Proving Temple's hypothesis for ¹Σ⁺, ³Σ⁺ and ³Π in two electrons on charges 3/2 and 5/4 at R = 3 bohr

Two electrons move in the continuum around fixed point charges: X(1) and X(2) are a distance R apart, where R = 3. In atomic units Ĥ = h₁ + h₂ + 1/r₁₂, with h = −∇²/2 − (3/2)/r_X(1) − (5/4)/r_X(2). Energies omit the Coulomb energy among the centres, (15/8)/3 = 0.625. The point group is C∞v, of whose rotations about the z axis only multiples of 45° are used to sort the states. In each of the sectors ¹Σ⁺ (totally symmetric), ³Σ⁺ and ³Π (transforming like x), the levels are E₀ ≤ E₁ ≤ …, with each multiplet counted once. How much repulsion must a bound on E₁ keep for Temple's inequality to bound E₀?

Bounds are rounded outwards (lower ones and ρ down, upper ones up). Gaps and widths come from the printed numbers, and the gaps are rounded up.

For a normalized ψ of K symmetrized correlated Gaussians, λ = ⟨Ĥ⟩ is an upper bound and r = (Ĥ − λ)ψ is the residual. If λ < ρ ≤ E₁, then (Ĥ − E₀)(Ĥ − ρ) ≥ 0, which gives Temple's E₀ ≥ λ − ‖r‖²/(ρ − λ). Even with half its kinetic energy, h is certified to stay above −2.9. So with T the electrons' kinetic energy and any s > 0, Ĥ + c ≥ (T + s)/2 for c = 5.8 + s/2. Dividing the product by Ĥ + c discounts the residual's short wavelengths, and gives the weighted bound E₀ ≥ λ − μ(ρ + c)/(ρ − λ) for a certified μ ≥ 2⟨r|(T + s)⁻¹|r⟩. Both norms are rounded up far enough to cover the rounding of λ.

The states of h below −0.19 are counted by the eigenvalues above 1 of its Birman–Schwinger kernel. Expanding that in 1300 Sturmians, with a bound on the rest, shows that eigenvalue number 30 is at most 0.968, so there are only 29: 9×σ + 6×π + 3×δ + φ. Gaussian orbitals |i⟩ approximate those, and 3×σ + 2×π more, marked °, allow for correlation. Bounds on their residuals prove h ≥ Σ eᵢ|i⟩⟨i| − 0.19(1 − P), where P projects on all 36. These are the main ones used below, with their radius about the centre of charge, their mean inverse distance from each kind of centre (which shows where they sit) and their e:

orbital | √⟨r²⟩ | ⟨1/r_X(1)⟩ | ⟨1/r_X(2)⟩ | e
1σ | 1.69 | 1.40 | 0.41 | −1.5625
2σ | 2.02 | 0.48 | 1.21 | −1.2507
1π | 2.90 | 0.41 | 0.37 | −0.6588
3σ | 4.07 | 0.39 | 0.26 | −0.5480
4σ | 3.0 | 0.46 | 0.47 | −0.5459
5σ | 4.8 | 0.26 | 0.35 | −0.4558
2π | 4.0 | 0.31 | 0.32 | −0.4362
3π | 6.2 | 0.22 | 0.20 | −0.3303
4π | 6.6 | 0.18 | 0.19 | −0.2460
5π | 8.1 | 0.17 | 0.17 | −0.2404
6π | 11 | 0.13 | 0.13 | −0.1974
10σ° | 4.7 | 0.52 | 0.41 | −0.1359
12σ° | 4.5 | 0.67 | 0.78 | −0.0416

Without repulsion a configuration has its bare energy, the sum of its e. A state with an electron outside P is only known to lie above −1.5625 − 0.19 = −1.7525, a ceiling on every bound from these orbitals. Bazley's projection restores part of the repulsion: by Cauchy–Schwarz, 1/r₁₂ is at least the operator that is (Q r₁₂ Q)⁻¹ on a set Q of configurations and 0 elsewhere, so that replacement lowers every level. A bound is set either by an eigenvalue of the matrix inside Q or by something left outside. Q starts from the lowest two configurations. Each later step adds the lowest one outside if that holds the bound down, and otherwise the one that gains most at that step. The first few give a certificate: with their bare energies D on a diagonal and a rounded matrix M ≥ Q r₁₂ Q, completing squares in D + M⁻¹ − x leaves as many negative ones as there are eigenvalues below x. That is done with the exact M⁻¹ and shown rounded, without terms under 0.0005, and rounding M and x can leave it a little below the table's row for the same configurations. The conclusions use each table's last row, and not these short certificates. Each table also shows how far below λ the two bounds on E₀ fall with that ρ, rounded up.

¹Σ⁺ has 12·13/2 (σ⊗σ) + 8·9/2 (π⊗π) + 3·4/2 (δ⊗δ) + 1·2/2 (φ⊗φ) = 121 configurations. With K = 256 (31 s), λ = −2.5362920, ‖r‖² = 0.0209, s = 2, c = 6.8 and μ = 8.65×10⁻⁷.

added to Q | its bare energy | ρ set by | ρ | ρ − λ | Temple gap | weighted gap
nothing |  | 1σ 2σ | −2.814 | −0.2777080 | no bound | no bound
(1σ)² | −1.5625 − 1.5625 = −3.1250 | Q's matrix | −2.517 | 0.0192920 | 1.09 | 0.0001921
1σ 2σ | −1.5625 − 1.2507 = −2.8132 | (2σ)² | −2.502 | 0.0342920 | 0.610 | 0.0001085
(2σ)² | −1.2507 − 1.2507 = −2.5014 | Q's matrix | −2.313 | 0.2232920 | 0.0936 | 0.0000174
1σ 4σ | −1.5625 − 0.5459 = −2.1084 | Q's matrix | −2.307 | 0.2292920 | 0.0912 | 0.0000170
1σ 5σ | −1.5625 − 0.4558 = −2.0183 | Q's matrix | −2.303 | 0.2332920 | 0.0896 | 0.0000167
1σ 12σ° | −1.5625 − 0.0416 = −1.6041 | Q's matrix | −2.298 | 0.2382920 | 0.0878 | 0.0000164
all 121 |  | Q's matrix | −2.257 | 0.2792920 | 0.0749 | 0.0000141

In this order it takes one configuration to lift ρ above λ. For the first three, with x = −2.314:

rows of M | rows of M⁻¹, to four decimals | diagonal of D + M⁻¹ − x
1.645  −0.516  0.265 | 0.6535  0.1167  −0.0559 | −0.1575
−0.516  2.632  −0.538 | 0.1167  0.4232  0.0996 | −0.0760
0.265  −0.538  1.975 | −0.0559  0.0996  0.5410 | 0.3536

The quadratic form is about 0.354(v₃ − 0.158v₁ + 0.282v₂)² − 0.166(v₁ − 0.796v₂)² + 0.0014v₂². Outside Q nothing is below 1σ 3σ at −2.1105, so E₁ ≥ −2.314, against the table's −2.313.

³Σ⁺ has 12·11/2 (σ⊗σ) + 8·7/2 (π⊗π) + 3·2/2 (δ⊗δ) = 97 configurations. With K = 256 (33 s), λ = −2.47488206, ‖r‖² = 0.0177, s = 2, c = 6.8 and μ = 3.45×10⁻⁷.

added to Q | its bare energy | ρ set by | ρ | ρ − λ | Temple gap | weighted gap
nothing |  | 1σ 3σ | −2.111 | 0.36388206 | 0.0487 | 0.00000445
1σ 2σ | −1.5625 − 1.2507 = −2.8132 | 1σ 3σ | −2.111 | 0.36388206 | 0.0487 | 0.00000445
1σ 3σ | −1.5625 − 0.5480 = −2.1105 | 1σ 4σ | −2.109 | 0.36588206 | 0.0484 | 0.00000443
1σ 4σ | −1.5625 − 0.5459 = −2.1084 | 1σ 5σ | −2.019 | 0.45588206 | 0.0389 | 0.00000362
1σ 5σ | −1.5625 − 0.4558 = −2.0183 | Q's matrix | −1.861 | 0.61388206 | 0.0289 | 0.00000278
1σ 10σ° | −1.5625 − 0.1359 = −1.6984 | Q's matrix | −1.860 | 0.61488206 | 0.0288 | 0.00000278
2σ 5σ | −1.2507 − 0.4558 = −1.7065 | Q's matrix | −1.859 | 0.61588206 | 0.0288 | 0.00000277
all 97 |  | Q's matrix | −1.854 | 0.62088206 | 0.0286 | 0.00000275

Dropping the repulsion already gives ρ > λ. For the first three, with x = −1.85:

rows of M | rows of M⁻¹, to four decimals | diagonal of D + M⁻¹ − x
3.17  −0.13  −0.29 | 0.3186  0.0115  0.0288 | −0.6446
−0.13  3.82  −0.09 | 0.0115  0.2624  0.0083 | 0.0019
−0.29  −0.09  3.24 | 0.0288  0.0083  0.3115 | 0.0531

The quadratic form is about −0.645(v₁ − 0.018v₂ − 0.045v₃)² + 0.0543(v₃ + 0.163v₂)² + 0.0006v₂². Outside Q nothing is below 1σ 5σ at −2.0183, so E₁ ≥ −2.0183.

³Π has 12·8 (σ⊗π) + 8·3 (π⊗δ) + 3·1 (δ⊗φ) = 123 configurations. With K = 256 (47 s), λ = −1.894354, ‖r‖² = 0.0287, s = 2, c = 6.8 and μ = 5.02×10⁻⁶. This ψ also reaches ³Φ, which Bazley's bound puts above −1.7525.

added to Q | its bare energy | ρ set by | ρ | ρ − λ | Temple gap | weighted gap
nothing |  | 1σ 2π | −1.999 | −0.104646 | no bound | no bound
1σ 1π | −1.5625 − 0.6588 = −2.2213 | 2σ 1π | −1.910 | −0.015646 | no bound | no bound
1σ 2π | −1.5625 − 0.4362 = −1.9987 | 2σ 1π | −1.910 | −0.015646 | no bound | no bound
2σ 1π | −1.2507 − 0.6588 = −1.9095 | 1σ 3π | −1.893 | 0.001354 | 21.2 | 0.018193
1σ 3π | −1.5625 − 0.3303 = −1.8928 | 1σ 4π | −1.809 | 0.085354 | 0.337 | 0.000294
1σ 4π | −1.5625 − 0.2460 = −1.8085 | 1σ 5π | −1.803 | 0.091354 | 0.315 | 0.000275
1σ 5π | −1.5625 − 0.2404 = −1.8029 | 1σ 6π | −1.760 | 0.134354 | 0.214 | 0.000189
all 123 |  | ceiling | −1.753 | 0.141354 | 0.204 | 0.000180

In this order it takes three configurations to lift ρ above λ. For the first four, with x = −1.749:

rows of M | rows of M⁻¹, to four decimals | diagonal of D + M⁻¹ − x
3.20  −0.43  −0.09  −0.73 | 0.3259  0.0324  0.0110  0.0384 | −0.1464
−0.43  4.13  −0.24  0.23 | 0.0324  0.2469  0.0182  −0.0055 | −0.0028
−0.09  −0.24  3.42  −0.01 | 0.0110  0.0182  0.2940  0.0011 | 0.1335
−0.73  0.23  −0.01  6.01 | 0.0384  −0.0055  0.0011  0.1713 | 0.0275

The quadratic form is about −0.146(v₁ − 0.222v₂ − 0.075v₃ − 0.262v₄)² + 0.134(v₃ + 0.153v₂ + 0.030v₄)² + 0.0374(v₄ + 0.064v₂)² + 0.0010v₂². Outside Q nothing is below 1σ 4π at −1.8085, so E₁ ≥ −1.8085.

Below, E₀ is enclosed by λ and the smallest gap. Separate Ritz calculations bound E₁ from above. The width of E₀'s enclosure is given relative to the ionization energy (the ion's ground energy, from a separate trial function, less this level's upper bound: −1.562 + 2.536 = 0.974 for ¹Σ⁺, −1.562 + 2.474 = 0.912 for ³Σ⁺, −1.562 + 1.894 = 0.332 for ³Π).

sector | leading configurations of E₀ → E₁ (uncertified) | E₀ | width | E₁ | E₁ − E₀
¹Σ⁺ | (1σ)² (48%) → 1σ 2σ (43%) | [−2.5363061, −2.5362920] | 0.0014% | [−2.257, −2.213] | [0.279, 0.324]
³Σ⁺ | 1σ 2σ (99%) → 1σ 3σ (65%) | [−2.47488481, −2.47488206] | 0.00030% | [−1.854, −1.850] | [0.620, 0.625]
³Π | 1σ 1π (86%) → not identified | [−1.894534, −1.894354] | 0.054% | [−1.753, −1.744] | [0.141, 0.151]

The second Ritz value of ψ's Gaussians, −1.839 in ³Σ⁺, is above E₁ and would be a false ρ. The lowest triplet is ³Σ⁺, as the same methods give ³Π ≥ −1.894534 and at least −1.7525 in every other sector.